Ground-state bootstrap of an anharmonic well in a magnetic field

A spinless particle of unit mass and charge moves in ℝ³, with ħ = 1, in a uniform field B = 1 along z. H = ½(p − A)² + V, with A = ½B(−y, x, 0) and
  V = −(x² + y² + z²) + (x² + y² + z²)² − 0.25(x²y² + x²z² + y²z²).
Bound the ground energy E₀ on both sides.

Bounds, including those on V and trial energies, are rounded outwards (lower ones down, upper ones up). Widths, growth factors and percentages come from the printed numbers, and keep two significant digits.

Expanded,
  H = 0.5p_x² + 0.5p_y² + 0.5p_z² − 0.5xp_y + 0.5yp_x + x⁴ + 1.75x²y² + 1.75x²z² + y⁴ + 1.75y²z² + z⁴ − 0.875x² − 0.875y² − z².
Means are averaged over the symmetries z → −z; (x, y) → (−x, −y); y → −y with complex conjugation; (x, y) → (y, −x). The equations of motion are
  i[H, x] = p_x + 0.5y
  i[H, y] = p_y − 0.5x
  i[H, z] = p_z
  i[H, p_x] = 0.5p_y − 4x³ − 3.5xy² − 3.5xz² + 1.75x
  i[H, p_y] = −0.5p_x − 3.5x²y − 4y³ − 3.5yz² + 1.75y
  i[H, p_z] = −3.5x²z − 3.5y²z − 4z³ + 2z
and stationarity gives
  O = xp_x: ⟨p_x²⟩ + 0.5⟨xp_y⟩ + 0.5⟨yp_x⟩ − 4⟨x⁴⟩ − 3.5⟨x²y²⟩ − 3.5⟨x²z²⟩ + 1.75⟨x²⟩ = 0
  O = yp_y: ⟨p_y²⟩ − 0.5⟨xp_y⟩ − 0.5⟨yp_x⟩ − 3.5⟨x²y²⟩ − 4⟨y⁴⟩ − 3.5⟨y²z²⟩ + 1.75⟨y²⟩ = 0
  O = zp_z: ⟨p_z²⟩ − 3.5⟨x²z²⟩ − 3.5⟨y²z²⟩ − 4⟨z⁴⟩ + 2⟨z²⟩ = 0
No operator lowers the ground energy, so ⟨O†[H, O]⟩ ≥ 0:
  O = x − iy: −⟨xp_y⟩ + ⟨yp_x⟩ + 0.5⟨x²⟩ + 0.5⟨y²⟩ + 1 ≥ 0
  O = p_x + ip_y: −0.5⟨p_x²⟩ − 0.5⟨p_y²⟩ + 4⟨x³p_y⟩ − 3.5⟨x²yp_x⟩ + 3.5⟨xy²p_y⟩ + 3.5⟨xz²p_y⟩ − 4⟨y³p_x⟩ − 3.5⟨yz²p_x⟩ − 1.75⟨xp_y⟩ + 1.75⟨yp_x⟩ + 7.75⟨x²⟩ + 7.75⟨y²⟩ + 3.5⟨z²⟩ − 1.75 ≥ 0
  O = p_x − ip_y: 0.5⟨p_x²⟩ + 0.5⟨p_y²⟩ − 4⟨x³p_y⟩ + 3.5⟨x²yp_x⟩ − 3.5⟨xy²p_y⟩ − 3.5⟨xz²p_y⟩ + 4⟨y³p_x⟩ + 3.5⟨yz²p_x⟩ + 1.75⟨xp_y⟩ − 1.75⟨yp_x⟩ + 7.75⟨x²⟩ + 7.75⟨y²⟩ + 3.5⟨z²⟩ − 1.75 ≥ 0
  O = p_x − ix: −⟨p_x²⟩ + 0.5⟨xp_y⟩ − 0.5⟨yp_x⟩ − 4⟨x⁴⟩ − 3.5⟨x²y²⟩ − 3.5⟨x²z²⟩ + 7.75⟨x²⟩ + 1.75⟨y²⟩ + 1.75⟨z²⟩ − 0.375 ≥ 0
  O = p_z − iz: −⟨p_z²⟩ − 3.5⟨x²z²⟩ − 3.5⟨y²z²⟩ − 4⟨z⁴⟩ + 1.75⟨x²⟩ + 1.75⟨y²⟩ + 8⟨z²⟩ − 0.5 ≥ 0
Products of x and p are Weyl-ordered.

The lowest Landau level and V ≥ −0.273, which a sum of squares proves, give E₀ ≥ 0.227. With mixed moments, H equals 1.1 + Σ v†Gv, where the positive pivots of G's Gaussian elimination show that it is a sum of squares:
  v = (z², y², x², 1), G = [1, 0.875, 0.875, −0.969; 0.875, 1, 0.875, −0.9675; 0.875, 0.875, 1, −0.9675; −0.969, −0.9675, −0.9675, 1.035], pivots ≈ 1.0, 0.23, 0.18, 0.013
    v†Gv = x⁴ + 1.75x²y² + 1.75x²z² + y⁴ + 1.75y²z² + z⁴ − 1.935x² − 1.935y² − 1.938z² + 1.035
  v = (p_y, ip_x, iy, x), G = [0.5, −0.172, −0.726, −0.25; −0.172, 0.5, 0.25, 0.726; −0.726, 0.25, 1.06, 0.364; −0.25, 0.726, 0.364, 1.06], pivots ≈ 0.50, 0.44, 0.0058, 0.0058
    v†Gv = 0.5p_x² + 0.5p_y² − 0.5xp_y + 0.5yp_x + 1.06x² + 1.06y² − 1.452
  v = (ip_z, z), G = [0.5, 0.683; 0.683, 0.938], pivots ≈ 0.50, 0.0050
    v†Gv = 0.5p_z² + 0.938z² − 0.683
So E₀ ≥ 1.1.

By themselves, squares O†O with O above weight 2 add nothing, since their leading terms can't cancel. They count in the rows that impose both ⟨O†O⟩ ≥ 0 and ⟨O†[H, O]⟩ ≥ 0. The weights are 1 for x, y and z and 2 for each momentum. The table has the least and greatest ⟨H⟩ that the constraints allow, for all O up to a weight, from exactly checked semidefinite duals. The width between them is relative to E₀ − min V ≈ 1.90.

constraints | free moments | lower | upper | width | seconds
squares only | 9 | 1.11 | none | — | 0.04
both, weight 2 | 9 | 1.11 | 2.24 | 0.59 | 0.08
both, weight 3 | 22 | 1.6212 | 1.74 | 0.063 | 0.2
both, weight 4 | 44 | 1.627751 | 1.6297 | 0.0010 | 0.7
both, weight 5 | 83 | 1.62779271 | 1.6277959 | 1.7×10⁻⁶ | 5

A trial state with 24 oscillator states a mode gives E₀ ≤ 1.62779282. With constraints left out at weight 4, each bound's distance from the opposite end of the best interval, [1.62779271, 1.62779282], grows by the factor in brackets:

restriction | lower | upper
momenta appear in no product | 1.602 (×620) | 2.24 (×320)
no product of two momenta | 1.62745 (×8.2) | 1.6300 (×1.2)
no O above weight 2 mixes variables | 1.570 (×1400) | 1.82 (×100)
⟨O†[H, O]⟩ ≥ 0 only to weight 3, stationarity kept | 1.6212 (×160) | 1.74 (×59)
⟨O†O⟩ only to weight 3 | 1.6236 (×100) | 1.652 (×13)

With ⟨H⟩ at most the trial state's energy, the constraints bound other means, beside uncertified values.

mean of | certified at weight 4 | an optimum with squares only
L = xp_y − yp_x | [−0.00001, 0.00007] | 0 within 10⁻⁴
x² + y² | [0.56764, 0.56792] | 0.69
(x² + y²)² | [0.58713, 0.58748] | 0.47

The trial states (x + iy)ᵐ exp(−(x² + y²)/4v − z²/1.12) have energies
  m = 0: 0.25/v + 14057/35000 − 0.77v + 7.75v² ≤ 1.685 at v = 0.27
  m = 1: 0.5/v − 3443/35000 − 1.54v + 23.25v² ≤ 2.952 at v = 0.23
At B = 0, weight 4 and a trial state put the ground energy in [1.555783, 1.555829], so the diamagnetic shift is in [0.0719637, 0.0720099]. Keeping the zero-field state adds B²⟨x² + y²⟩/8 ≈ 0.07299, which is 1.4% above the shift's upper bound. In other fields, at weight 4:

B | E₀ | ⟨xp_y − yp_x⟩
0.5 | [1.5739, 1.5764] | [−0.0003, 0.0005]
1.5 | [1.7149, 1.7164] | [−0.0001, 0.0005]
2 | [1.8323, 1.8334] | [−0.0001, 0.0005]